Bounds on He₂H₃⁵⁺ (line, R = 1.5 bohr) carried over from other molecules

Two electrons move in the continuum around fixed nuclei: He(1), H(1), He(2), H(2) and H(3) lie on a line in that order, with spacing R, where R = 1.5. In atomic units Ĥ = h₁ + h₂ + 1/r₁₂, with h = −∇²/2 − 2/r_He(1) − 1/r_H(1) − 2/r_He(2) − 1/r_H(2) − 1/r_H(3). Energies omit the nuclear repulsion, 1/1.5 + 3·2/1.5 + 1/3 + 2/3 + 4/3 + 1/4.5 + 2/4.5 + 2/6 = 8. The point group is C∞v, of whose rotations about the z axis only multiples of 45° are used to sort the states. How well do certified results for other charges and sizes bound the energy E of its lowest singlet and triplet, with no new integral?

Bounds are rounded outwards (lower ones down, upper ones up), with L/κ and its weighted sum rounded down and the cost of missing charge up. Percentages come from the printed numbers.

Let another molecule have the certified lower bound L, and fit on some of these centres when enlarged κ times. Scaling gives κT − ΣZ/r + 1/r₁₂ ≥ L/κ with its charges Z, where T is the kinetic energy. From a library of solved molecules of comparable charge and size, a linear program picks some, with weights w that use no more repulsion than Ĥ has (Σw ≤ 1), and leave a share t = 1 − Σwκ ≥ 0 of T. If charges totalling z are missing once w is rounded down, they and tT are bounded like a hydrogenic atom, which costs z²/t for singlets and 5z²/(8t) for triplets. Then E is at least Σ wL/κ less that cost. Each row names a molecule, its charges and the centres that it is put on, and κ is the first two centres' distance here over that in the molecule (rounded up if irrational).

singlets of diatomics | L | κ | Z at He(1) | Z at H(1) | Z at He(2) | Z at H(2) | Z at H(3) | L/κ | w
Li₂⁴⁺ (3, 3) on He(1), H(1) | −11.539 | 1.5/2 = 0.75 | 3 | 3 | 0 | 0 | 0 | −15.386 | 1/6
Li₂⁴⁺ (3, 3) on H(2), H(3) | −11.539 | 1.5/2 = 0.75 | 0 | 0 | 0 | 3 | 3 | −15.386 | 1/6
Be₂⁶⁺ (4, 4) on He(1), He(2) | −18.805 | 3/2.5 = 1.2 | 4 | 0 | 4 | 0 | 0 | −15.671 | 0.375
Be₂⁶⁺ (4, 4) on H(1), H(2) | −18.805 | 3/2.5 = 1.2 | 0 | 4 | 0 | 4 | 0 | −15.671 | 0.125
Be₂⁶⁺ (4, 4) on He(2), H(3) | −18.805 | 3/2.5 = 1.2 | 0 | 0 | 4 | 0 | 4 | −15.671 | 0.125
weighted sum |  | 1 | 2 | 1 | 2 | 1 | 1 | −14.9231 | 23/24

No charge is missing, so E ≥ −14.9231.

singlets of up to four centres | L | κ | Z at He(1) | Z at H(1) | Z at He(2) | Z at H(2) | Z at H(3) | L/κ | w
Li₃⁷⁺ (3, 3, 3) on He(1), He(2), H(3) | −15.872 | 3/1.5 = 2 | 3 | 0 | 3 | 0 | 3 | −7.936 | 0.244
Be₂Li⁹⁺ (4, 3, 4) on He(1), He(2), H(3) | −23.817 | 3/1.25 = 2.4 | 4 | 0 | 3 | 0 | 4 | −9.924 | 0.053
He₃H⁵⁺ (2, 2, 1, 2) on H(1), He(2), H(2), H(3) | −6.536 | 1.5/2.5 = 0.6 | 0 | 2 | 2 | 1 | 2 | −10.894 | 0.026
He₃H⁵⁺ (2, 2, 1, 2) on H(2), He(2), H(1), He(1) | −6.536 | 1.5/2.5 = 0.6 | 2 | 1 | 2 | 2 | 0 | −10.894 | 0.106
He₃H⁵⁺ (2, 2, 2, 1) on He(1), H(1), He(2), H(2) | −7.055 | 1.5/2.5 = 0.6 | 2 | 2 | 2 | 1 | 0 | −11.759 | 0.079
He₄⁶⁺ (2, 2, 2, 2) on He(1), H(1), He(2), H(2) | −8.660 | 1.5/2 = 0.75 | 2 | 2 | 2 | 2 | 0 | −11.547 | 0.34
weighted sum |  | 0.9968 | 1.994 | 0.996 | 1.993 | 0.997 | 0.996 | −8.7554 | 0.848

With z = 0.006 + 0.004 + 0.007 + 0.003 + 0.004 and t = 0.0032, E ≥ −8.7554 − 0.1800 = −8.9354.

singlets of up to five centres | L | κ | Z at He(1) | Z at H(1) | Z at He(2) | Z at H(2) | Z at H(3) | L/κ | w
He₂H₂⁴⁺ (2, 1, 2, 1) on He(1), H(1), He(2), H(2) | −7.342 | 1.5/1.5 = 1 | 2 | 1 | 2 | 1 | 0 | −7.342 | 0.5
He₃H₂⁶⁺ (2, 1, 2, 1, 2) on He(1), H(1), He(2), H(2), H(3) | −8.472 | 1.5/1.5 = 1 | 2 | 1 | 2 | 1 | 2 | −8.472 | 0.5
weighted sum |  | 1 | 2 | 1 | 2 | 1 | 1 | −7.9070 | 1

No charge is missing, so E ≥ −7.9070. From above, the library's best singlet trial function for this shape, that of He₃H₂⁶⁺ (2, 1, 2, 1, 2) on He(1), H(1), He(2), H(2), H(3), with κ = 1, has T ≤ 3.172, 1/r₁₂ ≤ 0.601 and Σ1/r ≥ 1.040 at He(1)/H(3), 1.367 at H(1)/H(2) and 2.674 at He(2), so E ≤ 3.172 + (0.601 − 3·1.040 − 2·1.367 − 2·2.674) ≤ −7.429.

triplets of diatomics | L | κ | Z at He(1) | Z at H(1) | Z at He(2) | Z at H(2) | Z at H(3) | L/κ | w
Li₂⁴⁺ (3, 3) on He(1), H(1) | −11.508 | 1.5/2 = 0.75 | 3 | 3 | 0 | 0 | 0 | −15.344 | 1/6
Li₂⁴⁺ (3, 3) on H(2), H(3) | −11.508 | 1.5/2 = 0.75 | 0 | 0 | 0 | 3 | 3 | −15.344 | 1/6
Be₂⁶⁺ (4, 4) on He(1), He(2) | −18.805 | 3/2.5 = 1.2 | 4 | 0 | 4 | 0 | 0 | −15.671 | 0.375
Be₂⁶⁺ (4, 4) on H(1), H(2) | −18.805 | 3/2.5 = 1.2 | 0 | 4 | 0 | 4 | 0 | −15.671 | 0.125
Be₂⁶⁺ (4, 4) on He(2), H(3) | −18.805 | 3/2.5 = 1.2 | 0 | 0 | 4 | 0 | 4 | −15.671 | 0.125
weighted sum |  | 1 | 2 | 1 | 2 | 1 | 1 | −14.9091 | 23/24

No charge is missing, so E ≥ −14.9091.

triplets of up to four centres | L | κ | Z at He(1) | Z at H(1) | Z at He(2) | Z at H(2) | Z at H(3) | L/κ | w
LiHe₂⁵⁺ (2, 3, 2) on He(1), He(2), H(3) | −10.056 | 3/2 = 1.5 | 2 | 0 | 3 | 0 | 2 | −6.704 | 0.07
LiHe₂⁵⁺ (3, 2, 2) on He(1), He(2), H(3) | −10.024 | 3/2 = 1.5 | 3 | 0 | 2 | 0 | 2 | −6.683 | 0.211
Li₃⁷⁺ (3, 3, 3) on He(1), He(2), H(3) | −15.531 | 3/1.5 = 2 | 3 | 0 | 3 | 0 | 3 | −7.766 | 0.098
He₃H⁵⁺ (2, 2, 1, 2) on H(1), He(2), H(2), H(3) | −6.503 | 1.5/2.5 = 0.6 | 0 | 2 | 2 | 1 | 2 | −10.839 | 0.07
He₃H⁵⁺ (2, 2, 1, 2) on H(2), He(2), H(1), He(1) | −6.503 | 1.5/2.5 = 0.6 | 2 | 1 | 2 | 2 | 0 | −10.839 | 0.07
He₄⁶⁺ (2, 2, 2, 2) on He(1), H(1), He(2), H(2) | −8.578 | 1.5/2 = 0.75 | 2 | 2 | 2 | 2 | 0 | −11.438 | 0.394
weighted sum |  | 0.997 | 1.995 | 0.998 | 1.994 | 0.998 | 0.996 | −8.6645 | 0.913

With z = 0.005 + 0.002 + 0.006 + 0.002 + 0.004 and t = 0.003, E ≥ −8.6645 − 0.0753 = −8.7398.

triplets of up to five centres | L | κ | Z at He(1) | Z at H(1) | Z at He(2) | Z at H(2) | Z at H(3) | L/κ | w
He₂H₂⁴⁺ (2, 1, 2, 1) on He(1), H(1), He(2), H(2) | −7.293 | 1.5/1.5 = 1 | 2 | 1 | 2 | 1 | 0 | −7.293 | 0.5
He₃H₂⁶⁺ (2, 1, 2, 1, 2) on He(1), H(1), He(2), H(2), H(3) | −8.359 | 1.5/1.5 = 1 | 2 | 1 | 2 | 1 | 2 | −8.359 | 0.5
weighted sum |  | 1 | 2 | 1 | 2 | 1 | 1 | −7.8260 | 1

No charge is missing, so E ≥ −7.8260. From above, the library's best triplet trial function for this shape, that of He₄H⁷⁺ (2, 2, 2, 1, 2) on He(1), H(1), He(2), H(2), H(3), with κ = 1.2, has T ≤ 4.429, 1/r₁₂ ≤ 0.565 and Σ1/r ≥ 1.694 at He(1), 2.537 at H(1), 2.573 at He(2), 1.271 at H(2) and 0.723 at H(3), so E ≤ 4.429/1.2² + (0.565 − 2·1.694 − 2.537 − 2·2.573 − 1.271 − 0.723)/1.2 ≤ −7.340.

Solving this system directly shows the losses. In brackets is each bound's distance from the direct upper bound, relative to the ionization energy (the ion's ground energy, from a separate trial function, less this level's upper bound: −4.364 + 7.867 = 3.503 for ¹Σ⁺, −4.364 + 7.804 = 3.440 for ³Σ⁺):

spin | direct enclosure | direct, without electron repulsion | carried lower bounds | carried upper bound
singlet | [−7.86861, −7.86749] | −8.732 (25%) | −14.9231 (201%), −8.9354 (30%), −7.9070 (1.1%) | −7.429 (13%)
triplet | [−7.804943, −7.804820] | −8.190 (11%) | −14.9091 (207%), −8.7398 (27%), −7.8260 (0.62%) | −7.340 (14%)